A lower bound from overlapping impurity models for a ring of 14 sites in the attractive Hubbard model

The 14 sites have one orbital each, and the 14 bonds are 1–2–…–14 and 1–14. The Hamiltonian is H = −t Σ hᵢⱼ + U Σ nᵢ↑nᵢ↓, where hᵢⱼ = Σσ (c†ᵢσ cⱼσ + h.c.) hops along a bond. Here t = 1 and U = −3, so energies are in units of t.

We bound E₀, the lowest energy of this finite lattice model with seven electrons, by writing H as small impurity models plus free electrons.

Bounds are rounded outwards (lower ones down, upper ones up). Gaps and their percentages come from the printed numbers.

The one-electron levels are ±2, ±1.802 (twice), ±1.247 (twice) and ±0.445 (twice), so seven free electrons leave an open shell, with one in the two orbitals at −1.247. The best determinant found gives −15.114 and a Lanczos vector of spin 1/2 over 364,364 determinants gives E₀ ≤ −16.559. The difference, 1.445, serves as the correlation energy.

Let P be the spin-summed density matrix of free electrons at a temperature τ. For τ = 1, the best of seven tried for single sites, the chemical potential is −1.57 and the occupations, each rounded from its full value, are 1.21, 1.12 (×2), 0.84 (×2), 0.49 (×2), 0.24 (×2), 0.11 (×2), 0.07 (×2) and 0.05. In P, site i is tied to just one other orbital, its bath fᵢ ∝ Σ Pᵢⱼcⱼ over j ≠ i. Since −3n↑n↓ = −1.5(n − 1)² − 1.5(n − 1), we take from H, for each site, the two-orbital piece −1.5(nᵢ − 1)² − vΣσ(c†ᵢσfᵢσ + h.c.) + a(nᵢ − 1) + b(Σσ f†ᵢσfᵢσ − 1), with fᵢ normalized. What remains has no interaction, and the lowest energies of all the parts add up to a lower bound, although the fᵢ overlap. A piece's lowest energy is taken over all electron numbers. Below, fᵢ is row i of 100P, rounded and without its smallest entries, for the first of the equivalent sites; v, a and b are tuned; and the slack is the piece's mean in the symmetry-averaged trial state less its bound.

sites | fᵢ ∝ | v | a | b | energy ≥ | slack
1, 2, 3, 4, 5, 6, 7, 8, 9, 10, 11, 12, 13, 14 | 29c₂ + 29c₁₄ + 7c₃ + 7c₁₃ | 0.64 | 0.47 | 0.29 | −2.2656 | 0.075

The 14 pieces add up to at least −31.7184. H's one-body matrix less theirs has eigenvalues e = −1.1302, −1.0277 (twice), −0.9062 (twice), −0.9053 (twice), −0.8923 (twice), −0.6660 (twice), −0.2973 (twice) and −0.1203, and the remainder is Σ e(n − 1) over those orbitals, plus (U/2)(7 − 14) = 10.5. With 7 electrons Σ e(n − 1) is at least 3.362, so E₀ ≥ 10.5 + 3.362 − 31.7184 = −17.8564. The 14 pieces' slacks add up to 1.050, which is 81% of the 1.2974 between this and the upper bound.

With P unrounded, τ sets how far the baths reach. A piece can also be a bond with its baths (orthogonalized to it and each other), any one-body terms and tuned shares of U. Each bound is found and verified in about 0.05 s for sites and 0.1 s for bonds, and gaps are shares of the correlation energy.

τ | neighbours' share of Σ Pᵢⱼ², i ≠ j | E₀ ≥ from 14 sites | gap | E₀ ≥ from 14 bonds | gap
0.1 | 62% | −19.662 | 215% | −18.317 | 122%
0.2 | 68% | −18.969 | 167% | −18.178 | 112%
0.3 | 74% | −18.513 | 135% | −18.140 | 109%
0.5 | 84% | −18.243 | 117% | −17.877 | 91%
0.7 | 89% | −18.005 | 100% | −17.761 | 83%
1 | 94% | −17.864 | 90% | −17.730 | 81%
2 | 98% | −17.875 | 91% | −17.716 | 80%

At τ = 2, the 14 connected triples with their baths (up to six orbitals, 3.1 s) give E₀ ≥ −17.351, a gap of 55%. Without baths, the bounds and gaps are −22.956 (443%) for sites, −20.103 (245%) for bonds, −18.291 (120%) for triples and −17.814 (87%) for connected sets of four. At best, −17.351 ≤ E₀ ≤ −16.559. At other U, the best of those temperatures give:

U | best determinant | E₀ ≤ | τ | E₀ ≥ from sites | gap | τ | E₀ ≥ from bonds | gap
−0.5 | −12.8842 | −12.9198 | 0.7 | −13.2266 | 862% | 0.7 | −13.1662 | 692%
−1 | −13.315 | −13.464 | 0.7 | −13.999 | 359% | 0.7 | −13.903 | 295%
−2 | −14.187 | −14.826 | 1 | −15.749 | 144% | 1 | −15.641 | 128%
−4 | −16.937 | −18.612 | 2 | −20.244 | 97% | 2 | −20.051 | 86%
−8 | −27.389 | −28.618 | 2 | −31.621 | 244% | 2 | −31.451 | 231%